Anisotropic chiral Rabi model: bounds on ⟨a†a⟩

A doublet (σz = ±1, σ₊ = σ₋† = |↑⟩⟨↓|) couples to untruncated oscillators a and b. In units of a's quantum,
H = a†a + b†b + 1.5σz + 1.5(aσ₊ + a†σ₋) + 0.8(b†σ₊ + bσ₋).
Enclose ⟨a†a⟩ in the lowest of the states that H connects to |0,0,↓⟩ (no quanta in a, none in b).

Bounds are rounded outwards (lower ones down, upper ones up), and pivots are rounded down. Widths come from the printed numbers.

aσ₊ annihilates |0,0,↓⟩, and b†σ₊ and a†σ₋ alternately generate |0,0,↓⟩, |0,1,↑⟩, |1,1,↓⟩, |1,2,↑⟩, |2,2,↓⟩, …. In this chain d(n) = ⟨n|H|n⟩ and β(n) = ⟨n−1|H|n⟩², counting sites from 0.
|j,j,↓⟩: d(2j) = j + j − 1.5 = 2j − 1.5, β(2j) = 2.25j.
|j,j+1,↑⟩: d(2j+1) = j + (j+1) + 1.5 = 2j + 2.5, β(2j+1) = 0.64(j+1).
Thus d = −1.5, 2.5, 0.5, 4.5, 2.5, 6.5, 4.5, 8.5, … and β = 0, 0.64, 2.25, 1.28, 4.5, 1.92, 6.75, 2.56, ….

The lowest state is a trial state for H + εa†a, whose lowest level therefore obeys E(ε) ≤ E(0) + ε⟨a†a⟩. So E(0) is needed from above, and E(±ε) from below. The state ψ = (200, −52, 40, −9, 5, −1) has Σψ² = 44411 and Σdψ² = −60000 + 6760 + 800 + 364.5 + 62.5 + 6.5 = −52006.5, and the links subtract 2(10400√0.64 + 2080√2.25 + 360√1.28 + 45√4.5 + 5√1.92) ≥ 23899.3, so ⟨H⟩ ≤ (−52006.5 − 23899.3)/44411 ≤ −1.7091. Its own value of a†a, (1600 + 81 + 50 + 2)/44411 ≈ 0.0390, is no bound.

For ε = 0.05, d(2j) = 2.05j − 1.5 and d(2j+1) = 2.05j + 2.5. For any weight q > 0, a link can lower the energy by at most qψ(n)² + (β/q)ψ(n−1)², by a completed square. So H ≥ diag R, with R(n) = d(n) − q(n) − β(n+1)/q(n+1) and q(0) = 0. The weights q(2j) = 1.25j and q(2j+1) = 1.25(j+1) give
R(2j) = 2.05j − 1.5 − 1.25j − 0.512 = 0.8j − 2.012,
R(2j+1) = 2.05j + 2.5 − 1.25(j+1) − 1.8 = 0.8j − 0.55.
Beyond site 5, R(n) ≥ R(6) = 0.388 ≥ x = −1.7075, so there the pivots of H − x, eliminated inwards by p(n) = d(n) − x − β(n+1)/p(n+1), are at least q(n). From q(6) = 3.75, rounding down:
p(5): 8.3075 − 6.75/3.75 → 6.5075
p(4): 4.3075 − 1.92/6.5075 → 4.0124
p(3): 6.2575 − 4.5/4.0124 → 5.1359
p(2): 2.2575 − 1.28/5.1359 → 2.0082
p(1): 4.2075 − 2.25/2.0082 → 3.087
p(0): 0.2075 − 0.64/3.087 → 0.0001
All are positive, so E(0.05) ≥ −1.7075.

For ε = −0.05, d(2j) = 1.95j − 1.5 and d(2j+1) = 1.95j + 2.5. The same q gives R(2j) = 0.7j − 2.012 and R(2j+1) = 0.7j − 0.55. Beyond site 5, R(n) ≥ R(6) = 0.088 ≥ x = −1.7114, and from q(6) = 3.75:
p(5): 8.1114 − 6.75/3.75 → 6.3114
p(4): 4.1114 − 1.92/6.3114 → 3.8071
p(3): 6.1614 − 4.5/3.8071 → 4.9793
p(2): 2.1614 − 1.28/4.9793 → 1.9043
p(1): 4.2114 − 2.25/1.9043 → 3.0298
p(0): 0.2114 − 0.64/3.0298 → 0.0001
So E(−0.05) ≥ −1.7114.

Hence ⟨a†a⟩ ≥ (−1.7075 + 1.7091)/0.05 = 0.032 and ⟨a†a⟩ ≤ (−1.7091 + 1.7114)/0.05 = 0.046. With more digits in the energies, and ⟨a†a⟩ ≈ 0.0391 as the scale:
last site kept | ε | lower | upper | width/⟨a†a⟩
2 | ±0.1 | −0.15 | 0.25 | 10
2 | ±0.01 | −1.87 | 1.97 | 98
2 | ±0.001 | −19.1 | 19.2 | 980
5 | ±0.1 | 0.0361 | 0.0425 | 0.16
5 | ±0.01 | 0.0354 | 0.0429 | 0.19
5 | ±0.001 | 0.004 | 0.074 | 1.8
9 | ±0.1 | 0.0364 | 0.0421 | 0.15
9 | ±0.01 | 0.03879 | 0.03936 | 0.015
9 | ±0.001 | 0.039045 | 0.039104 | 0.0015

The curvature −E″(0) ≈ 0.056 adds about 0.056|ε| to the width at small ε, while errors in the energies are divided by |ε|. From the row with last site 9 and ε = ±0.001, 0.039045 ≤ ⟨a†a⟩ ≤ 0.039104.